Two-electron density-matrix bounds for BrCCl, (8e, 6o)

The model geometry is Cs, with these bond lengths in Å: C–Cl 1.71; C–Br 1.89. Angle: Br–C–Cl 110°. H is the Coulomb Hamiltonian of 8 electrons in the 6 natural orbitals of a ¹A′ CASSCF/cc-pVDZ solution, with 25 inner orbitals (20 a′, 5 a″) kept full. This finite model is defined by its integrals in double precision, and its lower bounds say nothing about the continuum.

Orbitals (Cs labels; main atomic weights):
1 (a″): Br 4pπ
2 (a″): π(C–Cl); Cl 3p 81%, C 2p 15%
3 (a′): σ(C–Cl); Cl 3p 57%, C 2s 22%
4 (a′): on C; C 2s 47%, C 2p 45%
5 (a″): π*(C–Cl, C–Br); C 2p 81%, Cl 3p 10%
6 (a′): σ*(C–Cl); C 2p 44%, Cl 3p 34%

The determinant Φ with occupations |222200⟩ lies at −3069.6397 hartree. E is H's lowest singlet eigenvalue, in millihartree (mEh) from there, and −E will be called the correlation energy. How closely does each positivity condition bound E, and what does it forbid?

Energy bounds are rounded outwards (lower ones down, upper ones up). The gaps and percentages that follow come from the printed numbers, and are rounded down where marked ≥.

⟨H⟩ is linear in the one- and two-electron density matrices (the moments), so its minimum under conditions that every state obeys is a lower bound, here certified in interval arithmetic. The minimizing moments are called the optimum. With annihilators a, occupations n = a†a and their total N, ⟨B†B⟩ ≥ 0 for any linear combination B of monomials aa (D), a†a† (Q) or a†a (G). For aaa (T1) or a†aa (T2), the three-electron terms cancel in ⟨B†B + BB†⟩ ≥ 0. The moments are spin-invariant, and obey the sum rules ⟨X(N − 8)⟩ = ⟨XS_z⟩ = 0 for X = 1 or a†a. So the 8 electrons form 10 singlet and 18 triplet pairs, and the 4 holes 3 and 3. The 201 distinct moments fill blocks of these sizes.
operators | A′ | A″
D, Q, spin 0 | 12 | 9
D, Q, spin 1 | 6 | 9
G, spin 0 | 18 | 18
G, spin 1 | 18 | 18
T1, spin 1/2 | 35 | 35
T1, spin 3/2 | 10 | 10
T2, spin 1/2 | 108 | 108
T2, spin 3/2 | 45 | 45

H couples Φ by V = 80 mEh to a function with occupations |222020⟩ that lies Δ = 404 above it, so those two alone reach about Δ/2 − √(V² + Δ²/4) = −15. Full CI (57 ¹A′ functions) gives a state Ψ with the leading weights |222200⟩ 0.945, |222020⟩ 0.026, |211211⟩ 0.0066, |220202⟩ 0.0063, |212111⟩ 0.0042, |221120⟩ 0.0027 and occupations 1.999, 1.983, 1.974, 1.933, 0.077, 0.034. Ψ proves E ≤ −50.2404 and is numerically exact, so a lower bound's gap to that is its own slack. Among cheaper upper bounds, CISD (25 functions) gives −47.9 and CISDT (45 functions) gives −49.46.

In the ladder, Pauli caps each spin orbital at one electron. An eigenvalue is the least value of a condition's mean square over B with coefficients of norm 1, and the last column has those below −10⁻⁵ of the next two conditions, at each optimum.
conditions | E ≥ | gap | gap over −E | seconds | eigenvalues
D | −2744 | 2693.7596 | 5362% | 0.04 | Q −3.0, G −12
D+Pauli | −2482 | 2431.7596 | 4840% | 0.05 | Q −1.0, G −6.0
DQ | −132.3 | 82.0596 | 163% | 0.06 | G −0.34, T1 −0.15
DG | −66.51 | 16.2696 | 32% | 0.08 | Q −0.061, T1 −0.043
DQG | −52.155 | 1.9146 | 3.8% | 0.09 | T1 −0.0022, T2 −0.0038
DQG+T1 | −51.230 | 0.9896 | 2.0% | 0.2 | T2 −0.0013
DQG+T2 | −50.2976 | 0.0572 | 0.11% | 0.7 | –
DQG+T1+T2 | −50.2976 | 0.0572 | 0.11% | 0.7 | –

D alone lets orbital 3 [σ(C–Cl)] hold 3.97 electrons, and Pauli closes 9.7% of the D gap.

The D+Pauli optimum violates Q, for example on orbital 3 [σ(C–Cl)]. For B = a†₃↑a†₃↓, B†B = (1−n₃↑)(1−n₃↓) = 1 − n₃↑ − n₃↓ + n₃↑n₃↓ has the mean 0.007 in Ψ, but −0.994 in that optimum. In all, Q closes 97% of the D+Pauli gap. Imposing this inequality alone gives E ≥ −2305, or 7.5% of the gain from Q.

The DQ optimum violates G, for example on orbitals 2 [π(C–Cl)], 4 [on C], 5 [π*(C–Cl, C–Br)] and 6 [σ*(C–Cl)]. Take B₁ = a†₅↑a₂↑, B₂ = a†₄↑a₆↑ and B₃ = a†₄↓a₆↓.
rounded mean of | Ψ | DQ
B₁†B₁ = n₂↑(1−n₅↑) = n₂↑ − n₂↑n₅↑ | 0.961 | 0.890
B₂†B₂ = (1−n₄↑)n₆↑ = n₆↑ − n₄↑n₆↑ | 0.006 | 0.032
B₃†B₃ = (1−n₄↓)n₆↓ = n₆↓ − n₄↓n₆↓ | 0.006 | 0.032
B₁†B₂ = a†₂↑a₅↑a†₄↑a₆↑ = a†₂↑a†₄↑a₆↑a₅↑ | −0.031 | −0.165
B₁†B₃ = a†₂↑a₅↑a†₄↓a₆↓ = a†₂↑a†₄↓a₆↓a₅↑ | −0.033 | −0.178
B₂†B₃ = a†₆↑a₄↑a†₄↓a₆↓ = −a†₄↓a†₆↑a₆↓a₄↑ | 0.002 | −0.003
For B = B₁ + 2B₂ + 2B₃, the last column gives ⟨B†B⟩ = 0.890 + 4×0.032 + 4×0.032 − 4×0.165 − 4×0.178 − 8×0.003 = −0.250, against 0.769 in Ψ. In all, G closes 98% of the DQ gap. Imposing this 3×3 block alone gives E ≥ −126.4, or 7.4% of the gain from G. All of G on these 4 orbitals gives E ≥ −104.7, or 34% of that gain.

The DG optimum violates Q, for example on orbitals 4 [on C] and 5 [π*(C–Cl, C–Br)]. Take B₁ = a†₅↑a†₅↓ and B₂ = a†₄↑a†₄↓.
rounded mean of | Ψ | DG
B₁†B₁ = (1−n₅↑)(1−n₅↓) = 1 − n₅↑ − n₅↓ + n₅↑n₅↓ | 0.956 | 0.928
B₂†B₂ = (1−n₄↑)(1−n₄↓) = 1 − n₄↑ − n₄↓ + n₄↑n₄↓ | 0.029 | 0.005
B₁†B₂ = a₅↓a₅↑a†₄↑a†₄↓ = a†₄↑a†₄↓a₅↓a₅↑ | −0.159 | −0.168
In the last column the cross term's size exceeds the Cauchy–Schwarz limit √(0.928×0.005) = 0.068. For B = B₁ + 4B₂, ⟨B†B⟩ = 0.928 + 16×0.005 − 8×0.168 = −0.336, against 0.148 in Ψ. In all, Q closes 88% of the DG gap. Imposing this 2×2 block alone gives E ≥ −64.70, or 13% of the gain from Q. All of Q on these 2 orbitals gives E ≥ −64.70, or 13% of that gain.

The DQG optimum violates T1, for example on orbitals 3 [σ(C–Cl)], 4 [on C] and 6 [σ*(C–Cl)]. Take B₁ = a₆↑a₃↓a₃↑ and B₂ = a₆↑a₄↑a₃↓ (braces are anticommutators).
rounded mean of | Ψ | DQG
{B₁†, B₁} = n₃↑n₃↓n₆↑ + (1−n₃↑)(1−n₃↓)(1−n₆↑) = 1 − n₃↑ − n₃↓ − n₆↑ + n₃↑n₃↓ + n₃↑n₆↑ + n₃↓n₆↑ | 0.0049 | 0.0051
{B₂†, B₂} = n₃↓n₄↑n₆↑ + (1−n₃↓)(1−n₄↑)(1−n₆↑) | 0.0061 | 0.0043
{B₁†, B₂} = −[n₃↓n₆↑ − (1−n₃↓)(1−n₆↑)]a†₃↑a₄↑ = (1 − n₃↓ − n₆↑)a†₃↑a₄↑ | −0.0048 | −0.0055
In the last column the cross term's size exceeds the Cauchy–Schwarz limit √(0.0051×0.0043) = 0.0047. For B = B₁ + B₂, ⟨B†B + BB†⟩ = 0.0051 + 0.0043 − 2×0.0055 = −0.0016, against 0.0014 in Ψ. In all, T1 closes 48% of the DQG gap. Imposing this 2×2 block alone gives E ≥ −52.071, or 9.1% of the gain from T1. All of T1 on these 3 orbitals gives E ≥ −52.064, or 9.8% of that gain.

The DQG optimum violates T2, for example on orbitals 3 [σ(C–Cl)], 4 [on C] and 6 [σ*(C–Cl)]. Take B₁ = a†₆↓a₆↑a₃↑ and B₂ = a†₆↓a₆↑a₄↑.
rounded mean of | Ψ | DQG
{B₁†, B₁} = n₃↑n₆↑(1−n₆↓) + (1−n₃↑)(1−n₆↑)n₆↓ = n₆↓ + n₃↑n₆↑ − n₃↑n₆↓ − n₆↑n₆↓ | 0.0023 | 0.0025
{B₂†, B₂} = n₄↑n₆↑(1−n₆↓) + (1−n₄↑)(1−n₆↑)n₆↓ | 0.0034 | 0.0022
{B₁†, B₂} = [n₆↑(1−n₆↓) − (1−n₆↑)n₆↓]a†₃↑a₄↑ = (n₆↑ − n₆↓)a†₃↑a₄↑ | 0.0027 | 0.0032
In the last column the cross term's size exceeds the Cauchy–Schwarz limit √(0.0025×0.0022) = 0.0023. For B = B₁ − B₂, ⟨B†B + BB†⟩ = 0.0025 + 0.0022 − 2×0.0032 = −0.0017, against 0.0003 in Ψ. In all, T2 closes 97% of the DQG gap. Imposing this 2×2 block alone gives E ≥ −52.077, or 4.2% of the gain from T2. All of T2 on these 3 orbitals gives E ≥ −51.704, or 24% of that gain.

The DQG+T1 optimum violates T2, for example on orbitals 3 [σ(C–Cl)] and 4 [on C]. Take B₁ = a†₃↓a₄↑a₃↑ and B₂ = a†₄↓a₄↑a₃↑.
rounded mean of | Ψ | DQG+T1
{B₁†, B₁} = n₃↑(1−n₃↓)n₄↑ + (1−n₃↑)n₃↓(1−n₄↑) = n₃↓ − n₃↑n₃↓ + n₃↑n₄↑ − n₃↓n₄↑ | 0.00344 | 0.00315
{B₂†, B₂} = n₃↑n₄↑(1−n₄↓) + (1−n₃↑)(1−n₄↑)n₄↓ | 0.00224 | 0.00259
{B₁†, B₂} = −[n₃↑n₄↑ − (1−n₃↑)(1−n₄↑)]a†₄↓a₃↓ = (1 − n₃↑ − n₄↑)a†₄↓a₃↓ | −0.00274 | −0.00304
In the last column the cross term's size exceeds the Cauchy–Schwarz limit √(0.00315×0.00259) = 0.00286. For B = B₁ + B₂, ⟨B†B + BB†⟩ = 0.00315 + 0.00259 − 2×0.00304 = −0.00034, against 0.00020 in Ψ. In all, T2 closes 94% of the DQG+T1 gap. Imposing this 2×2 block alone gives E ≥ −51.214, or 1.7% of the gain from T2. All of T2 on these 2 orbitals gives E ≥ −51.214, or 1.7% of that gain.

The optima's moments, here and above, are uncertified. In this selection, n with no arrow counts both spins, and S is an orbital's spin.
rounded mean of | Ψ | DQG+T1+T2 | DQG+T1 | DQG | DQ
n₁ | 1.999 | 1.999 | 1.999 | 1.999 | 1.991
n₂ | 1.983 | 1.983 | 1.981 | 1.981 | 1.835
n₃ | 1.974 | 1.974 | 1.973 | 1.972 | 1.933
n₄ | 1.933 | 1.933 | 1.931 | 1.929 | 1.893
n₅ | 0.077 | 0.077 | 0.080 | 0.083 | 0.220
n₆ | 0.034 | 0.034 | 0.036 | 0.036 | 0.128
a†₅↑a†₅↓a₄↓a₄↑ | −0.159 | −0.159 | −0.159 | −0.160 | −0.128
a†₆↑a†₆↓a₃↓a₃↑ | −0.080 | −0.080 | −0.083 | −0.091 | −0.151
a†₅↑a†₅↓a₂↓a₂↑ | −0.046 | −0.046 | −0.050 | −0.050 | −0.190
S₂·S₅ | −0.008 | −0.008 | −0.008 | −0.009 | −0.054
S₃·S₆ | −0.005 | −0.005 | −0.005 | −0.004 | 0.001

So −50.2976 ≤ E ≤ −50.2404. CISD provably holds at least 47.9/52.155 ≥ 91.8% of the correlation energy by DQG, and 47.9/50.2976 ≥ 95.2% by DQG+T1+T2.